Temple's bound for an excited level of LiHeH₄⁸⁺ as a piece of the triangular lattice

Nuclei 1–6, of charges 3, 1, 1, 1, 2, 1, are fixed in the xy plane at (0,1), (0,3), (1,0), (1,2), (3,2) and (5,2), with x in units of 0.5 and y in units of 0.5√3. An electron in ℝ³, at distances r₁, …, r₆ from them, has H = −½Δ − 3/r₁ − 1/r₂ − 1/r₃ − 1/r₄ − 2/r₅ − 1/r₆ in atomic units. We enclose the lowest level E that transforms like z under Cs, about the centroid, from a trial function's mean ⟨H⟩ and variance σ².

Bounds are rounded outwards (lower ones down, upper ones up), and gaps come from the printed numbers. Each basis's ⟨H⟩ and Eckart's numerator are rounded up, and ρ and Eckart's denominator down.

The point group is Cs, and no two sites are equivalent. The distances, which the sums use unrounded, are
site | to 1 | to 2 | to 3 | to 4 | to 5 | to 6 | others' charge/distance, summed
1 | 0 | 1.73 | 1 | 1 | 1.73 | 2.65 | 4.11
2 | 1.73 | 0 | 2.65 | 1 | 1.73 | 2.65 | 4.64
3 | 1 | 2.65 | 0 | 1.73 | 2 | 2.65 | 5.33
4 | 1 | 1 | 1.73 | 0 | 1 | 2 | 7.08
5 | 1.73 | 1.73 | 2 | 1 | 0 | 1 | 4.81
6 | 2.65 | 2.65 | 2.65 | 2 | 1 | 0 | 4.39

All trial functions below have E's symmetry. If ρ is at most the next level of that symmetry, then ⟨(H−E)(H−ρ)⟩ ≥ 0, so E ≥ ⟨H⟩ − σ²/(ρ − ⟨H⟩) once ⟨H⟩ < ρ. Birman–Schwinger with N Sturmian shells on each of the 6 sites and a bounded tail certifies these floors under the first three such levels:
N | lowest | second | third | time
2 | −6.26 | −5.67 | −5.11 | 30 ms
4 | −4.77 | −3.81 | −3.35 | 30 ms
6 | −4.67 | −3.62 | −3.23 | 0.1 s
8 | −4.65 | −3.60 | −3.22 | 0.3 s
11 | −4.645 | −3.585 | −3.217 | 3.3 s
So take ρ = −3.59.

Now give each site Gaussians with exponents 0.04×2.5ʲ, j = 0–16 for p, 0–7 for d and 2–5 for f, and keep their combinations of that symmetry; the interval integrals take 16 s. Temple uses the Ritz vector, and Lehmann's bound is Temple's maximized over the basis, which grows in j or in angular momentum, whichever gives the smaller σ². The split is the percentage of σ² within 0.06 of a site, from 0.06 to 0.6, and beyond 0.6 (uncertified).
basis | size | ⟨H⟩ | σ² ≤ | split | Temple | Lehmann | its gap/(−E)
p, j≤4 | 30 | −4.591 | 0.400 | 1/61/38 | −5.00 | −4.88 | 6.2%
p, j≤6 | 42 | −4.605 | 0.165 | 3/32/65 | −4.77 | −4.74 | 2.9%
pd, j≤6 | 126 | −4.6412 | 0.0423 | 11/65/24 | −4.682 | −4.672 | 0.66%
pd, j≤8 | 150 | −4.6414 | 0.0142 | 12/21/67 | −4.655 | −4.654 | 0.27%
pdf, j≤8 | 222 | −4.64252 | 0.00309 | 58/24/18 | −4.6455 | −4.6451 | 0.056%
pdf, j≤11 | 240 | −4.642531 | 0.000727 | 6/19/75 | −4.64323 | −4.64311 | 0.012%
pdf, j≤16 | 270 | −4.642531 | 0.000690 | 1/20/79 | −4.64319 | −4.64307 | 0.012%
In the last row Temple's bound is 0.000690/1.05 ≈ 0.00066 under ⟨H⟩, and beats the Sturmian floor −4.645.

Raising the top exponent from 61 to 954 divides σ² by 4.3 and lifts Temple's bound by 0.0023, while the unrounded ⟨H⟩ moves by 2×10⁻⁶. In the row p, j≤4, Lehmann's vector cuts Temple's error, measured from −4.642531, 1.5-fold although only 79% of it is the wanted state; 18% is the last row's second Ritz state, at −3.58.

Leaving out some of the 270 functions moves the two unrounded bounds as follows:
left out | ⟨H⟩ rises by | Lehmann falls by
j>8 | 2.4×10⁻⁶ | 0.0020
exponents up to 0.1 | 3.3×10⁻⁶ | 2.3×10⁻⁵
d | 0.0067 | 0.039
f | 0.0011 | 0.0079
those on {1} | 0.019 | 0.023
those on {2} | 7.5×10⁻⁵ | 0.0012
those on {3} | 0.00038 | 0.0030
those on {4} | 0.0015 | 0.022
those on {5} | 0.0020 | 0.0038
those on {6} | 2.4×10⁻⁵ | 0.00026

The second level's floor from N = 2, −5.67, is under E itself and can't serve as ρ. With ρ = −3.81 from N = 4, Temple's last gap would be 0.00083 in place of 0.00066. Lehmann's method with two levels under ρ = −3.22 gives E ≥ −4.64291. Its floor for the second level of this symmetry, with the second Ritz value, puts that level in [−3.58250, −3.58189], which is [1.06003, 1.06102] above E. By Eckart's inequality, at most (⟨H⟩ − E)/(ρ − E) ≤ 0.00038/1.05 ≤ 0.00037 of the last Ritz vector's squared norm lies outside the true state. Altogether −4.64291 ≤ E ≤ −4.642531.